Magnetization steps of spins 1/2 on a closed ladder of 8 rungs with crossed diagonals

All 16 sites have spin s = 1/2. H = Σ J Sᵢ·Sⱼ over 40 bonds:
J = 2 on 1–9, 2–10, 3–11, 4–12, 5–13, 6–14, 7–15, 8–16
J = 1 on the path 1–2–…–16, 1–8, 1–10, 1–16, 2–9, 2–11, 3–10, 3–12, 4–11, 4–13, 5–12, 5–14, 6–13, 6–15, 7–14, 7–16, 8–15, 9–16
Bound the lowest energy E(S) of each total spin. With M the total Sᶻ, which M are provably the ground state's in H − hM?

Bounds on E(S) are rounded outwards (lower ones down, upper ones up). Gaps, steps and percentages come from the printed numbers.

The polarized state has E(8) = 32×0.25 + 8×0.5 = 12. A magnon Σ uᵢS⁻ᵢ lowers this by ε if εuᵢ = Σⱼ J sⱼ(uᵢ − uⱼ). Here Σⱼ J sⱼ is 3 on every site, which leads to ε(ε − 2)²(ε − 4)⁹(ε² − 4ε + 2)² = 0. The largest ε is 4 (9-fold). Magnons are bosons whose hard cores and SᶻSᶻ repulsion (J > 0) only raise the energy, so E(8 − k) ≥ 12 − 4k, and ε is the saturation field. A mode with this ε has u = 1 on {1} and −1 on {9}, and 0 elsewhere. Others live on {3,11}, {5,13} and {7,15}. No bond joins these sets, so the bound is attained for k ≤ 4, and M jumps by at least 4 at h = 4.

For S = 4, split H − 2M into solvable pieces and their symmetry images, whose minima add up to a lower bound. S(A) sums the spins on the sites A. M′ is a piece's own M:
  0.5 S(1,2,9,10)² − M′ is least at spin 0: 0.5×0 − 1×0 = 0 [8 images]
Bonds in several pieces get their full J: 2×1 = 2 on 1–9 (and bonds equivalent by symmetry). The pieces' fields total 2×1 = 2 on every site. Subtract the squares' s(s+1) terms, 12. The sum is −12, so at M = S, E(S) ≥ −12 + 2S.

A moment bound minimizes ⟨H⟩ requiring only ⟨O†O⟩ ≥ 0 for spin polynomials O of a given degree (at degree 3, scalars and vectors on connected sites), and that S² acts as S(S+1) in the moments used. From degree 2 it also uses two facts about a sector's lowest state: ⟨[H, Sᵢ·Sⱼ×Sₖ]⟩ = 0, and ⟨[O, [H, O]]⟩ ≥ 0 for O = Σ c Sᵢ·Sⱼ. At S = 4 the sizes are 5 (<0.1 s), 59 (<0.1 s) and 146 (0.1 s) moments. Certified bounds on E(S), with the pieces retuned for each S:
S | multiplets | magnons ≥ | pieces ≥ | degree 1 ≥ | degree 2 ≥ | degree 3 ≥ | trial ≤
7 | 15 | 8.000 | 8.000 | 1.999 | 7.519 | 7.966 | 8.000
6 | 104 | 4.000 | 4.000 | −1.501 | 3.359 | 3.932 | 4.000
5 | 440 | 0.000 | 0.000 | −4.501 | −0.477 | −0.050 | 0.000
4 | 1260 | −4.000 | −4.000 | −7.001 | −4.001 | −4.001 | −4.000
3 | 2548 | −8.000 | −6.000 | −9.001 | −6.539 | −6.201 | −5.999
2 | 3640 | −12.000 | −8.000 | −10.501 | −8.593 | −8.171 | −7.999
1 | 3432 | −16.000 | −10.000 | −11.501 | −10.260 | −10.001 | −9.999
0 | 1430 | −20.000 | −12.000 | −12.001 | −12.001 | −12.001 | −11.999

Relative to the spectrum's width, about 12 + 11.999 = 23.999, the worst gaps to the trial energies are 33% for magnons (at S = 0), mere rounding for pieces, 25% for degree 1 (at S = 7), 2.7% for degree 2 (at S = 6) and 0.84% for degree 3 (at S = 3).

M = S is lowest wherever its trial energy − hS is below the lower bound − hS′ of every other spin S′. That proves these steps below saturation:
  M = 0 between h = 0 and −10 + 11.999 = 1.999
  M = 4 between h = −4 + 6 = 2 and 0 + 4 = 4
The widest of these, at 1/2 of the full M, spans 50% of the saturation field. The table leaves M = 1, 2 and 3 undecided.